Raising a lower bound with T1 and T2 operators, a few at a time: 6 electrons in 5 orbitals of malononitrile with its C4–N5 bond stretched to 1.90 Å

Malononitrile (C₃H₂N₂, SMILES N#CCC#N, with its heavy atoms numbered from the left), with its C4–N5 bond stretched from 1.14 to 1.90 Å. Its heavy atoms lie in the xy plane. We keep 6 electrons in 5 atom-centred combinations of RHF/6-31G orbitals, and freeze the other 28. They are 1 = s(N5), 2 = p(C4), 3 = p(N5), 4 = pz(N5), 5 = pz(C4).

Let a_p and b_p remove an up and a down electron from orbital p, and E_pq = a_p†a_q + b_p†b_q. Then H = Σ h_pq E_pq + ½ Σ (pq|rs) (E_pq E_rs − δ_qr E_ps) is defined by these rounded integrals, with h_pq = h_qp and (pq|rs) = (qp|rs) = (rs|pq). Any others are set to zero. That can drop small repulsion integrals. With that and the rounding, this H is only a model of the active space. Energies are in millihartree.
h11 = −3483, h22 = −1811, h33 = −3004, h44 = −3005, h55 = −1781, h23 = 9, h45 = −23
(11|11) = 705, (11|22) = 250, (11|33) = 665, (11|44) = 667, (11|55) = 249, (22|22) = 569, (22|33) = 262, (22|44) = 257, (22|55) = 527, (33|33) = 689, (33|44) = 621, (33|55) = 257, (44|44) = 692, (44|55) = 258, (55|55) = 607
(13|13) = 134, (14|14) = 135, (23|23) = 3, (25|25) = 30, (34|34) = 35, (45|45) = 2
(11|23) = −19, (11|45) = −9, (22|23) = −11, (22|45) = −8, (33|23) = −19, (33|45) = −7, (44|23) = −16, (44|45) = −8, (55|23) = −11, (55|45) = −10
(12|13) = −6, (14|15) = −3, (23|45) = 2, (25|34) = 2

E₀ is the lowest energy of this finite-basis H for 6 electrons with total spin 0. ⟨H⟩ is linear in the moments γ_pq = ⟨E_pq⟩ and Γ(pq|rs) = ⟨E_pq E_rs⟩ − δ_qr γ_ps, the spin-free one- and two-electron reduced density matrices (RDMs). As H is real, we can take the state to be real, with γ_pq = γ_qp and Γ(pq|rs) = Γ(rs|pq) = Γ(qp|sr). Minimizing ⟨H⟩ over all values of the moments that meet a chosen set of necessary conditions is a semidefinite program, and gives a lower bound (the variational 2-RDM method, or bootstrap).

Our operators are the excitations E_pq, the triplet excitations M_pq = √6 b_p†a_q, the singlet pairs S_pq = b_q a_p + b_p a_q, the triplet pairs T_pq = √6 a_q a_p, the hole pairs S† and T†, and c_p = √2 a_p and c†. The square roots only clear fractions. Averaging a state over all directions of its spin leaves γ and Γ unchanged, so we always do so, for trial states too. Then γ and Γ determine the averages of our operators' products, through ⟨a_p†a_q⟩ = γ_pq/2, ⟨a_p†b_r†b_s a_q⟩ = [2Γ(pq|rs) + Γ(ps|rq)]/6 and ⟨a_p†a_r†a_s a_q⟩ = [Γ(pq|rs) − Γ(ps|rq)]/6, and the same with a and b exchanged.

The N-representability conditions that we impose are:
- Sum rules, two for the number of electrons and one for the total spin: Σ γ_pp = 6, Σ_r Γ(pq|rr) = 5γ_pq and Σ_r Γ(pr|rq) = −γ_pq.
- The square O†O has ⟨O†O⟩ ≥ 0 for every real combination O of the operators in a chosen basis, so that their moment matrix ⟨A†B⟩ is positive semidefinite. It has a block for each type of operator, and the constant 1 counts as type E. Complete blocks give the P (S, T), Q (S†, T†) and G (E, M) conditions.

For a cubic operator O, the three-body terms cancel in the anticommutator {O†, O} = O†O + OO†, which we take as its square. So ⟨{O†, O}⟩ ≥ 0 is one more condition on the same moments (Erdahl). Cubic operators in the basis get blocks of their own, with entries ⟨{A†, B}⟩. The blocks Ec and Ma hold the products E_pq c_r (spin 1/2) and M_pq a_r (spin 3/2), and if complete they give the T2 condition. Sc and Ta hold S_pq c_r (spin 1/2) and T_pq a_r (spin 3/2), and give T1. Not all are independent, as S_pq c_r + S_qr c_p + S_rp c_q = 0. As in the T2′ condition, block Ec can also take linear operators L′ and L″, through ⟨(O + L′)†(O + L′) + (O + L″)(O + L″)†⟩ ≥ 0. We still write this as ⟨{O†, O}⟩, counting L′ and L″ among O's terms and marking them, as in c1′ and c1″.

This H is small enough to diagonalize, so we do that first. To make a trial state, we take the main kets of the exact lowest state, and optimize and round their amplitudes. This trial state, which we don't normalize, gives an upper bound. In its kets, pq creates the singlet pair a_p†b_q† + a_q†b_p†, and pp creates a_p†b_p†.
ψ = 50|11 23 45⟩ + 49|11 23 44⟩ + 42|11 33 45⟩ + 28|11 22 44⟩ + 17|11 33 55⟩ + 15|11 33 44⟩ + 12|11 25 34⟩ + 8|11 22 45⟩ + 7|11 23 55⟩ − 3|11 22 33⟩ − 3|11 44 55⟩ − 3|22 33 44⟩ − 2|33 44 55⟩ − |22 33 45⟩
Its energy is U ≈ −10481.840. The orbitals hold 2.00, 0.83, 1.17, 1.30 and 0.70 electrons. By the gap we mean U minus the lower bound, and by a gain or loss a rise or fall of the lower bound. We also use E₀ to judge our progress and decide when to stop.

We start with every linear and quadratic operator in the basis. The bound is then −10503.53.

At each step we look for single operators or small groups that would rule out the current minimizer, and shortlist them, mainly by cheap estimates that use ψ. We try each candidate by solving again, and keep the one that raises the bound most per operator. Those that we show or work through are picked afterwards: the winner, and a sample that favours large gains and violations. Choices are made before rounding, and ties or very near ties are broken arbitrarily. Gains, losses and computed bounds follow from the rounded gaps, so a very small gain or loss shows as zero. Moments, matrix entries, weights and other diagnostics are each rounded from unrounded values, so they can disagree in the last digits, or show as zero when small. Numbers are computed in floating point unless they are called proved. Proved bounds are rounded outwards, and the windows between them come from the printed numbers. By the minimizer we mean the optimal moments, taken near their analytic centre if they aren't unique.

The dual solution is a certificate: it writes ⟨H⟩ as the bound plus nonnegative terms, such as weighted squares. A term's slack is its value in ψ, so the slacks add up to the gap and show where the bound, or ψ, falls short. In a tight certificate, an operator's square can therefore have a large weight only if the operator nearly annihilates ψ. A certificate's split into squares isn't unique, so squares that we quote in different places can come from different splits.

Step 1. The gap is 21.69. We try 29 candidates, and show 6.
Terms with most slack, taking at most one from each block: the square of E22 + E55 − 0.3 E33 − 0.91 + … with weight 189 has 18.
The off-diagonal moments that lower the minimizer's energy most, relative to ψ, are Γ(13|31) = −1.193 (−1.172 in ψ; coefficient 134 in ⟨H⟩, counting every term with this moment), γ23 = 0.65 (0.73 in ψ; coefficient 18 in ⟨H⟩) and Γ(12|31) = −0.65 (−0.73 in ψ; coefficient −12 in ⟨H⟩).
Gains from some candidates: M23a4, M23a5, M32a4 and M33a4 → 0.53; M24a5 and M43a4 → 0.15; M32a3 and M34a5 → 0.24; M34a5 and M52a5 → 0.15; S22c4, S22c5, S33c5 and S35c2 → 0.67; S24c5, S35c4, S44c3 and S55c3 → 0.97.
A larger group can help where its members can't. So when progress is slow, we may also add many of a block's operators at once, and repeatedly drop those that the certificate needs least. Of the groups along the way that are small enough for one step (never over 14) and keep over 15% of the gain that the pruning starts with, we take the one that gains most per operator. Blocks that are hardly violated or lack fewer than four operators are left out. A dash means that the operators added gain too little to be worth pruning, or that pruning left no such group. In block Ec the pruning starts from only 64 of the missing operators.
block | lowest eigenvalue if complete | missing operators | gain from all | group left by pruning | its gain | per operator
Ec | −0.13 | 135 | 7.72 | E22c2, E32c2, E32c3, E33c3, E42c4, E44c3, E52c4, E52c5, E53c4, E55c2 | 3.57 | 0.36
Ma | −0.12 | 50 | 2.31 | M23a4, M23a5, M32a4, M32a5, M33a5, M44a5, M54a5 | 1.62 | 0.23
Sc | −0.15 | 50 | 2.29 | S24c5, S35c4, S44c2, S55c2 | 0.81 | 0.20
We keep E22c2, E32c2, E32c3, E33c3, E42c4, E44c3, E52c4, E52c5, E53c4 and E55c2.

Step 2. The gap is 18.12. We try 41 candidates, and show 4.
Slack in each block or other part of the certificate, leaving out any that rounds to zero: E 10.7, M 0.3, S 0.6, S† 0.7, T† 0.1, Ec 5.7.
Gains from some candidates: E22c3 → 0.04; E42c5 → 0.34; E43c5 → 0.72; S22c4, S33c4 and S44c5 → 0.49.
We again add many operators at once and prune them. In block Ec the pruning starts from only 64 of the missing operators.
block | lowest eigenvalue if complete | missing operators | gain from all | group left by pruning | its gain | per operator
Ec | −0.14 | 125 | 4.15 | E22c4, E22c5, E23c4, E25c2, E32c5, E34c2, E35c2, E35c3, E44c4, E44c5, E45c4, E45c5, E55c4, E55c5 | 1.94 | 0.14
Ma | −0.16 | 50 | 1.15 | – | – | –
Sc | −0.20 | 50 | 1.14 | – | – | –
We keep E43c5, which takes two electrons from p(N5) and pz(C4) and puts one into pz(N5).

In tables, O combines the new operators, and perhaps some already in the basis, so that its square has a negative average at the minimizer.

Step 3. The gap is 17.40. We try 60 candidates, and show 8.
The minimizer has Γ(24|35) = 0.11 (0.04 in ψ; coefficient 0 in ⟨H⟩) and Γ(44|55) = 0.647 (0.658 in ψ). For A = S44c5 and B = S24c3,
⟨{A†, A}⟩ = 8 − 8γ44 − 4γ55 + 4Γ(44|44) + 4Γ(44|55) = −0.007
⟨{A†, B}⟩ = 2Γ(24|35) = 0.23, ⟨{B†, B}⟩ = 4 − 2γ22 − 2γ33 − 2γ44 + Γ(22|33) + 2Γ(22|44) + 2Γ(24|42) + Γ(33|44) = 1.21
So O = A − 0.2B has ⟨{O†, O}⟩ = −0.051, against 0.022 in ψ.
Adding S24c3 and S44c5 gains 0.21, and separately they gain 0.00 and 0.01.
Other candidates:
add | O | ⟨{O†, O}⟩ | in ψ | gain
E42c5 | (no short one found with round coefficients and a sizeable violation) | – | – | 0.33
M23a5, M32a5, M42a3 | M42a3 + 0.4 M32a5 + 0.2 M23a5 | −0.15 | 0.055 | 0.57
M24a5, M34a5, M43a5 | M24a5 − 0.8 M34a5 + 0.2 M43a5 | −0.11 | 0.027 | 0.37
M32a5, M42a3 | M42a3 + 0.3 M32a5 | −0.078 | 0.047 | 0.36
M42a3, M44a5 | M42a3 − 0.4 M44a5 | −0.041 | 0.0025 | 0.17
S22c4, S33c4, S44c5 | S44c5 + 0.4 S33c4 − 0.2 S22c4 | −0.20 | 0.076 | 0.55
S22c5, S33c5, S55c4 | S55c4 − 0.4 S22c5 + 0.3 S33c5 | −0.19 | 0.091 | 0.37
We keep E42c5, which takes two electrons from p(C4) and pz(C4) and puts one into pz(N5).

Step 4. The gap is 17.07. We try 58 candidates, and show 8.
The minimizer has Γ(34|35) = 0.07 (0.01 in ψ; coefficient 0 in ⟨H⟩). For A = S44c5 and B = S33c4,
⟨{A†, A}⟩ = 8 − 8γ44 − 4γ55 + 4Γ(44|44) + 4Γ(44|55) = 0.00
⟨{A†, B}⟩ = −4Γ(34|35) = −0.27, ⟨{B†, B}⟩ = 8 − 8γ33 − 4γ44 + 4Γ(33|33) + 4Γ(33|44) = 0.69
So O = A + 0.3B has ⟨{O†, O}⟩ = −0.10, against 0.065 in ψ.
Adding S33c4 and S44c5 gains 0.32, and separately they gain 0.00 and 0.00.
Other candidates:
add | O | ⟨{O†, O}⟩ | in ψ | gain
E34c5 | (no short one found with round coefficients and a sizeable violation) | – | – | 0.32
M23a5, M32a5, M42a3 | M42a3 + 0.4 M32a5 + 0.2 M23a5 | −0.15 | 0.055 | 0.53
M42a3 | M42a3 | −0.0021 | 0.0063 | 0.01
S22c3, S33c2, S44c2 | S22c3 + 0.8 S33c2 + 0.2 S44c2 | −0.15 | 0.042 | 0.36
S22c3, S55c2 | S22c3 − 0.2 S55c2 | −0.051 | 0.038 | 0.19
S22c4, S33c4, S44c5 | S44c5 + 0.4 S33c4 − 0.2 S22c4 | −0.20 | 0.076 | 0.51
S22c5, S33c5, S55c4 | S55c4 − 0.4 S22c5 + 0.3 S33c5 | −0.19 | 0.091 | 0.42
We keep E34c5, which takes two electrons from pz(N5) and pz(C4) and puts one into p(N5).

Step 5. The gap is 16.75. We try 57 candidates, and show 6.
The minimizer has Γ(23|44) = 0.84 (0.95 in ψ; coefficient −32 in ⟨H⟩) and Γ(23|55) = 0.45 (0.51 in ψ; coefficient −22 in ⟨H⟩). For A = M24a5, B = M34a5 and C = M22a3,
⟨{A†, A}⟩ = 3γ22 − 2Γ(22|44) − 2Γ(22|55) − Γ(24|42) − Γ(25|52) + Γ(44|55) − Γ(45|54) = −0.01
⟨{A†, B}⟩ = 3γ23 − 2Γ(23|44) − 2Γ(23|55) − Γ(24|43) − Γ(25|53) = 0.06, ⟨{B†, B}⟩ = 3γ33 − 2Γ(33|44) − 2Γ(33|55) − Γ(34|43) − Γ(35|53) + Γ(44|55) − Γ(45|54) = 0.01
⟨{A†, C}⟩ = Γ(24|35) − Γ(25|34) = 0.08, ⟨{B†, C}⟩ = 0, ⟨{C†, C}⟩ = 3γ22 − 3Γ(22|22) − Γ(22|33) − 2Γ(23|32) = 0.16
So O = A − 0.7B − 0.3C has ⟨{O†, O}⟩ = −0.12, against 0.004 in ψ.
Adding M22a3, M24a5 and M34a5 gains 0.35, and separately they gain 0.00, 0.02 and 0.00.
Other candidates:
add | O | ⟨{O†, O}⟩ | in ψ | gain
E54c2 | (no short one found with round coefficients and a sizeable violation) | – | – | 0.30
M24a5, M43a4 | M24a5 − 0.1 M43a4 | −0.029 | 0.010 | 0.15
S22c3, S33c2 | S22c3 + 0.9 S33c2 | −0.14 | 0.023 | 0.23
S22c3, S33c2, S55c2 | S22c3 + 0.8 S33c2 − 0.1 S55c2 | −0.14 | 0.025 | 0.26
S33c4, S44c5 | S44c5 + 0.3 S33c4 | −0.085 | 0.065 | 0.18
We keep E54c2, which takes two electrons from p(C4) and pz(N5) and puts one into pz(C4).

Step 6. The gap is 16.45. We try 53 candidates, and show 7.
The minimizer has γ23 = 0.64 (0.73 in ψ; coefficient 18 in ⟨H⟩). For A = S33c2, B = S22c3 and C = S35c4,
⟨{A†, A}⟩ = 8 − 4γ22 − 8γ33 + 4Γ(22|33) + 4Γ(33|33) = 0.00
⟨{A†, B}⟩ = 4γ23 − 4Γ(22|23) − 4Γ(23|33) = −0.051, ⟨{B†, B}⟩ = 8 − 8γ22 − 4γ33 + 4Γ(22|22) + 4Γ(22|33) = 0.00
⟨{A†, C}⟩ = 2Γ(24|35) = 0.13, ⟨{B†, C}⟩ = −2Γ(24|25) = 0.05, ⟨{C†, C}⟩ = 4 − 2γ33 − 2γ44 − 2γ55 + Γ(33|44) + 2Γ(33|55) + 2Γ(35|53) + Γ(44|55) = 1.05
So O = A + 0.9B − 0.2C has ⟨{O†, O}⟩ = −0.12, against 0.024 in ψ.
Adding S22c3, S33c2 and S35c4 gains 0.14, though none of them helps alone.
Other candidates:
add | O | ⟨{O†, O}⟩ | in ψ | gain
E11c2 | E52c5 + 0.5 E42c4 + 0.37 E11c2 + 0.34 E43c5 + 0.1 E32c3 | −0.0083 | 0.021 | 0.28
E33c2 | E52c5 + 0.86 E22c2 + 0.63 E42c4 + 0.52 E33c2 + 0.37 E32c3 + 0.3 E43c5 | −0.0043 | 0.013 | 0.24
c2′ | c2′ + 0.9 E52c5 + 0.6 E43c5 − 0.2 E32c2 − 0.2 E32c3 + 0.2 E42c4 | −0.022 | 0.024 | 0.28
M23a4, M32a4, M54a5 | M54a5 + 0.5 M23a4 + 0.3 M32a4 | −0.090 | 0.028 | 0.15
M32a5, M42a3 | M42a3 + 0.3 M32a5 | −0.059 | 0.047 | 0.15
S33c4, S44c5 | S44c5 + 0.3 S33c4 | −0.077 | 0.065 | 0.13
We keep E11c2, which takes two electrons from s(N5) and p(C4) and puts one into s(N5).

Step 7. The gap is 16.17. We try 54 candidates, and show 6.
Off the diagonal, the energy is lowered most by Γ(13|31) = −1.193 (−1.172 in ψ; coefficient 134 in ⟨H⟩), γ23 = 0.64 (0.73 in ψ; coefficient 18 in ⟨H⟩), Γ(12|31) = −0.64 (−0.73 in ψ; coefficient −12 in ⟨H⟩) and Γ(34|34) = −0.030 (−0.015 in ψ; coefficient 35 in ⟨H⟩).
The minimizer has γ44 = 1.285 (1.301 in ψ) and Γ(22|44) = 1.188 (1.174 in ψ). For A = M42a3 and B = M32a4,
⟨{A†, A}⟩ = 3γ44 + Γ(22|33) − 2Γ(22|44) − Γ(23|32) − Γ(24|42) − 2Γ(33|44) − Γ(34|43) = −0.012
⟨{A†, B}⟩ = −3Γ(34|34) = 0.09, ⟨{B†, B}⟩ = 3γ33 − 2Γ(22|33) + Γ(22|44) − Γ(23|32) − Γ(24|42) − 2Γ(33|44) − Γ(34|43) = 1.05
So O = A − 0.1B has ⟨{O†, O}⟩ = −0.020, against 0.0070 in ψ.
Adding M32a4 and M42a3 gains 0.13, and separately they gain 0.00 and 0.07.
Other candidates:
add | O | ⟨{O†, O}⟩ | in ψ | gain
E45c2 | (no short one found with round coefficients and a sizeable violation) | – | – | 0.29
M34a5 | M34a5 | −0.00033 | 0.0060 | 0.00
M42a3, M44a5 | M42a3 − 0.4 M44a5 | −0.040 | 0.0025 | 0.16
S22c4, S33c4, S44c5 | S44c5 + 0.3 S33c4 − 0.2 S22c4 | −0.12 | 0.040 | 0.23
S33c4, S44c5 | S44c5 + 0.2 S33c4 | −0.064 | 0.028 | 0.13
We keep E45c2, which takes two electrons from p(C4) and pz(C4) and puts one into pz(N5).

With 16 operators added, the bound is −10497.72 and the gap is 15.88. We stop here, after trying two more steps and undoing them, because they gain little per operator. The first one's best candidate, E25c4 and E34c4, would gain 0.42, which is only 0.21 per operator. Adding many operators at once and pruning them gives no better small group.

Gains from completing one block: Ec → 1.91; Ma → 0.79; Sc → 0.78; Ta → 0.00.
Completing every cubic block would leave a gap of 13.97.

To see which of the first 6 choices still matter, we take each out of the final basis in turn:
operators | gain when added | loss if removed now
E22c2, E32c2, E32c3, E33c3, E42c4, E44c3, E52c4, E52c5, E53c4, E55c2 | 3.57 | 5.81
E43c5 | 0.72 | 0.15
E42c5 | 0.33 | 0.80
E34c5 | 0.32 | 0.25
E54c2 | 0.30 | 0.85
E11c2 | 0.28 | 0.34

The sum-of-squares certificate for the conditions that we chose, rounded to rational numbers and verified in exact arithmetic, proves E₀ ≥ −10497.73. These are some of its main squares:
weight | operator | slack
178 | E55 + 0.76 E22 − 0.26 E33 − 0.92 + … | 10.7
101 | M22 + 0.99 M55 + 0.99 M33 + 0.99 M44 + … | 0.004
30 | S55 − 0.28 S45 + 0.19 S22 + 0.1 S44 + … | 0.4
12 | E25 + 0.77 E34 + 0.32 E52 + 0.24 E43 + … | 0.1
147 | E22c2 + 0.54 E52c5 + 0.49 E55c2 + 0.44 E42c4 + … | 3.4
4.4 | E52c5 + 0.62 E43c5 + 0.3 E11c2 + 0.25 E42c4 + … | 0.1
The sum M22 + M33 is √6 times the spin-lowering operator of p(C4) and p(N5) together, whose spins largely cancel: its square averages to 0.19 in ψ, against 2.2 for M22 alone.
To see why E25 and E34 go together, note that E25|11 33 45⟩ = −E34|11 23 44⟩. These kets have amplitudes 42 and 49 in ψ, so they cancel in E25 + 0.86 E34. Its square averages to 0.0058 in ψ, against 0.31 for E25 alone.
Note that (E52c5)†|11 33 45⟩ = −(E43c5)†|11 23 44⟩. These kets have amplitudes 42 and 49 in ψ, so they cancel in the adjoint of E52c5 + 0.86 E43c5. Its square averages to 0.64 in ψ, against 1.1 for E52c5 alone.

With the trial state, we have proved −10497.73 ≤ E₀ ≤ −10481.84, a window of 15.89. Our earlier diagonalization gave E₀ ≈ −10482.03, so the lower bound is off by 15.70 and the upper by 0.19.